Replacing the long-range repulsion in an 11-dot piece of the triangular lattice by a short-range lower bound

The dots, with one orbital each, lie on a triangular grid:

   1       2
 3   4   5   6
       7       8   9
        10  11

The 14 nearest-neighbour bonds are 3–4–5–6, 8–9, 10–11, 1–3, 1–4, 2–5, 2–6, 4–7, 5–7, 6–8, 7–10 and 8–11. The Hamiltonian is H = −t Σ hᵢⱼ + U Σ nᵢ↑nᵢ↓ + Σ Vᵢⱼnᵢnⱼ, where hᵢⱼ = Σσ (c†ᵢσ cⱼσ + h.c.) hops along a bond. Here t = 1 and U = 6, so energies are in units of t. The last sum has each pair of dots once. At r spacings apart, Vᵢⱼ is 2/r rounded to 0.01.

E₀ is the lowest energy of this finite extended Hubbard model with four electrons. How much of the repulsion can a short-range model keep, while staying below it as an operator?

Bounds are rounded outwards (lower ones down, upper ones up), and the uniform repulsion W is rounded down. Errors come from the printed numbers.

Up to one-body terms the repulsion is ½Σᵢⱼ Vᵢⱼnᵢnⱼ, with Vᵢᵢ = U. Some of its rows are:
dot 1: 6.00, 1.00, 2.00, 2.00, 1.15, 0.76, 1.00, 0.58, 0.46, 0.67, 0.55
dot 2: 1.00, 6.00, 0.76, 1.15, 2.00, 2.00, 1.00, 1.00, 0.76, 0.76, 0.76
dot 3: 2.00, 0.76, 6.00, 2.00, 1.00, 0.67, 1.15, 0.55, 0.44, 0.76, 0.58
dot 4: 2.00, 1.15, 2.00, 6.00, 2.00, 1.00, 2.00, 0.76, 0.55, 1.00, 0.76
dot 5: 1.15, 2.00, 1.00, 2.00, 6.00, 2.00, 2.00, 1.15, 0.76, 1.15, 1.00
dot 6: 0.76, 2.00, 0.67, 1.00, 2.00, 6.00, 1.15, 2.00, 1.15, 1.00, 1.15

Put xᵢ = nᵢ − ρᵢ, with ρ = (0.43, 0.27, 0.44, 0.42, 0.35, 0.3, 0.3, 0.43, 0.45, 0.27, 0.34) rounded from the density of H's numerical ground state, so that Σxᵢ = 0; all eigenvalues below are on such neutral vectors. If V − W is positive semidefinite on them, dropping ½x·(V − W)x can only lower the energy. This is Onsager's argument, and it leaves the repulsion W and a one-body potential. The simpler model's ground state, tried in the full H, also gives an upper bound. A uniform on-site W can be as large as V's least eigenvalue, 3.259, whose charge pattern is (0.03, −0.06, −0.06, 0.03, −0.34, 0.43, 0.31, −0.54, 0.16, −0.35, 0.39). With W = 3.25, the dropped term's mean in H's numerical ground state is spread over V's eigenvectors as follows.

eigenvalue v | ⟨x²⟩ along it | ½(v − 3.25)⟨x²⟩
3.259 | 0.3458 | 0.002
3.400 | 0.3477 | 0.026
3.521 | 0.3311 | 0.045
3.904 | 0.3383 | 0.111
4.037 | 0.3529 | 0.139
4.295 | 0.3295 | 0.172
4.810 | 0.2494 | 0.195
6.168 | 0.1528 | 0.223
6.598 | 0.1508 | 0.252
8.376 | 0.0844 | 0.216

A small semidefinite program then chooses, for each of three ranges, a W that is positive semidefinite on neutral vectors and makes that mean nearly least, and V − W ⪰ 0 is checked exactly after rounding. The longest-ranged W is not shown. The table has each entry where some W isn't 0.

dot or pair | V | W on-site | W up to one bond
1 | 6.00 | 3.87 | 4.91
2 | 6.00 | 3.88 | 4.85
3 | 6.00 | 3.86 | 5.11
4 | 6.00 | 3.35 | 4.53
5 | 6.00 | 3.29 | 4.40
6 | 6.00 | 3.38 | 4.65
7 | 6.00 | 3.34 | 4.07
8 | 6.00 | 2.39 | 3.93
9 | 6.00 | 4.86 | 4.55
10 | 6.00 | 2.95 | 4.86
11 | 6.00 | 3.90 | 4.71
1–3 | 2.00 | 0 | 1.14
1–4 | 2.00 | 0 | 0.81
2–5 | 2.00 | 0 | 0.73
2–6 | 2.00 | 0 | 0.93
3–4 | 2.00 | 0 | 0.90
4–5 | 2.00 | 0 | 0.57
4–7 | 2.00 | 0 | 0.56
5–6 | 2.00 | 0 | 0.75
5–7 | 2.00 | 0 | 0.53
6–8 | 2.00 | 0 | 0.50
7–10 | 2.00 | 0 | 0.62
8–9 | 2.00 | 0 | 0.37
8–11 | 2.00 | 0 | 0.51
10–11 | 2.00 | 0 | 0.94

Each interacting model's energy is certified by Cholesky factorization in every spin sector, in about 0.8 s. The best determinant found, which breaks spin symmetry with |n↑ − n↓| up to 0.60, gives −1.752, which is 0.398 above the last row's upper bound. Errors are measured from that bound, as shares of this correlation energy.

W | largest eigenvalue of V − W | dropped term's mean in H's state | Σ⟨nᵢ↑nᵢ↓⟩ in the simpler model | E₀ ≥ | E₀ ≤ | lower bound's error
none (Hartree) | 8.38 | 5.740 | 0.39 | −8.526 | −0.913 | 1602%
uniform on-site | 5.13 | 1.381 | 0.14 | −3.648 | −1.999 | 376%
on-site | 4.88 | 0.982 | 0.14 | −3.242 | −2.011 | 274%
up to one bond | 2.56 | 0.294 | 0.10 | −2.462 | −2.131 | 78%
up to two bonds | 1.02 | 0.133 | 0.10 | −2.289 | −2.145 | 35%
all of V | 0.00 | 0.000 | 0.09 | −2.151 | −2.150 | –

Cutting V off in the fluctuations x, while keeping the one-body potential, isn't safe. Taking U alone or U and the bonds' Vᵢⱼ as W leaves least eigenvalues of −2.74 and −2.85 in V − W, and gives energies of about 0.046 and −1.898, both above E₀.